Bosons with pair hopping on the chain of linked squares at filling 1

Each site of the infinite chain of linked squares (rings ABAB, each joined to the next by a link between A sites) holds any number of bosons, n = b†b. An A site (1/2 of all) has 2 ring bonds and 1 link bond, and a B site has 2 ring bonds.
H = −Σ_ring K_ij − ½ Σ_link K_ij + Σ u_i, with K_ij = b_i†b_j + 2b_i†²b_j² + h.c. and u = 10n(n − 1).
Bound e, the lowest energy per site at mean density ⟨n⟩ = 1.

Bounds and percentage ranges are rounded outwards (lower ends down, upper ends up). Gaps and other percentages come from the printed numbers.

Anderson's bound writes H as a sum of overlapping cluster Hamiltonians h, each at least its lowest level. A chemical potential handles the density: replacing u by v = u − 8n shifts e by −8. Each h conserves N = Σ n, so small N can be diagonalized (levels at or near the minimum are rounded down, to certified floors). For the tail of large N, h is bounded by a sum of one-site floors, since K_ij ≤ κ_i + κ_j with κ = −n + 2n².
A ring bond, from A to B, has h = −K₁₂ + 0.4v₁ + ½v₂. On |0, 2⟩, |1, 1⟩, |2, 0⟩ it is [2, −√2, −4; −√2, −7.2, −√2; −4, −√2, 1.6]. For N = 0…4 the lowest levels are 0, −4.677, −7.9019, −7.075, −4.381. For whole n the floor is 2n² − 6.2n ≥ 5n − 15.6 on A and 3n² − 8n ≥ 5n − 14 on B, so h ≥ 5N − 29.6, which is at least −4.6 from N = 5 on.
A link bond has h = −½K₁₂ + 0.2(v₁ + v₂). On |1, 1⟩, |2, 0⟩ (symmetrized) it is [−3.2, −1; −1, −1.2]. For N = 0…4 the lowest levels are 0, −2.1, −3.6143, −3.545, −2.687. For whole n the floor is n² − 3.1n ≥ 2n − 6.3 on each end, so h ≥ 2N − 12.6, which is at least −2.6 from N = 5 on.
So e ≥ 8 − 7.9019 + 1/4 × (−3.6143) ≥ −0.806.

Trial states bound e from above. The best Gutzwiller product of one-site states that was found has n = 1. On-site energy 0 and hopping 0 give e ≤ 0.000. Products of clusters of 2 sites, holding 1/2 of the ring bonds, give −0.123. A pair gas starts from n = 1 everywhere, with energy 0. Exciting a bond to (|2, 0⟩ + |0, 2⟩)/√2 costs Δ = 20, with matrix element τ = 2 and 1 on ring and link bonds. Let ψ be the square root of a distribution that excites disjoint bonds with weight y² each, y = 0.097 and 0.048. As ψ ≥ 0 and no off-diagonal element of H is positive, other hops can be dropped, and a bond that is excited with probability w adds at most w(Δ − 2τ/y). The monomer–dimer recursion gives w ≥ 0.009131 and 0.002215. With 1 and 1/4 bonds per site that adds at most −0.205, so e ≤ −0.205. Matrix-product states of bond dimension 2, 4, 8 and 12 give −0.113, −0.263, −0.303 and −0.304.

In the table, a cluster's bonds first have equal weights within a class, each with its share of its ends. Then each u, n and bond gets its own weight. The chemical potential is optimized for every entry. Sectors up to the listed N (lower for a row's smaller clusters) are certified one by one, on symmetric states, which hold the lowest level by Perron–Frobenius. A star is all the bonds at one site. A double star is a bond and every bond that touches it. 'With all neighbours' adds every adjacent site, and all bonds among them. A ball of radius 2 has the sites within two steps of one, and their bonds. An asterisk means that the tail's floor is reached, so a higher N could do better. Gaps from the reweighted bounds to −0.304 are relative to T = 0.809, the size of the hopping energy in the matrix-product state.
clusters | sites | N ≤ | states in the largest sector | e ≥ (equal) | e ≥ (reweighted) | gap | seconds
bonds | 2, 2 | 24 | 25 | −0.806 | −0.804 | 62% | 0.3
stars | 4, 3 | 21 | 1078 | −0.465 | −0.412* | 13% | 3
4-rings + link bonds | 4, 2 | 10 | 91 | −0.447 | −0.438 | 17% | 0.1
double stars | 5, 6 | 31 | 54264 | −0.415 | −0.340* | 4.4% | 89
bonds with all neighbours | 5, 6 | 31 | 54264 | −0.383 | −0.330* | 3.2% | 85
4-rings with all neighbours | 6 | 31 | 101592 | −0.333 | −0.321* | 2.1% | 160
balls of radius 2 | 7, 6 | 21 | 93093 | −0.353 | −0.319* | 1.9% | 130

For the balls of radius 2, leaving the weights of n, of u or of the bonds unoptimized gives −0.333, −0.349 or −0.339. With all weights free, also making equivalent sites agree on every P(n) up to n = 4 is inconclusive, as that search ended with a weaker bound. Thus −0.319 ≤ e ≤ −0.304, and the Gutzwiller bound is too high by 37% to 40% of T.

With the hopping scaled by s, using reweighted stars (the Gutzwiller bound stays at 0):
s | e ≥
1/4 | −0.015
1/2 | −0.069
3/4 | −0.185
5/4 | −0.834 (limited by the tail)
As e is concave in s, the true hopping energy at s = 1 is at least (−0.834 + 0.304)/0.25 = −2.12 and at most (−0.304 + 0.185)/0.25 = −0.476.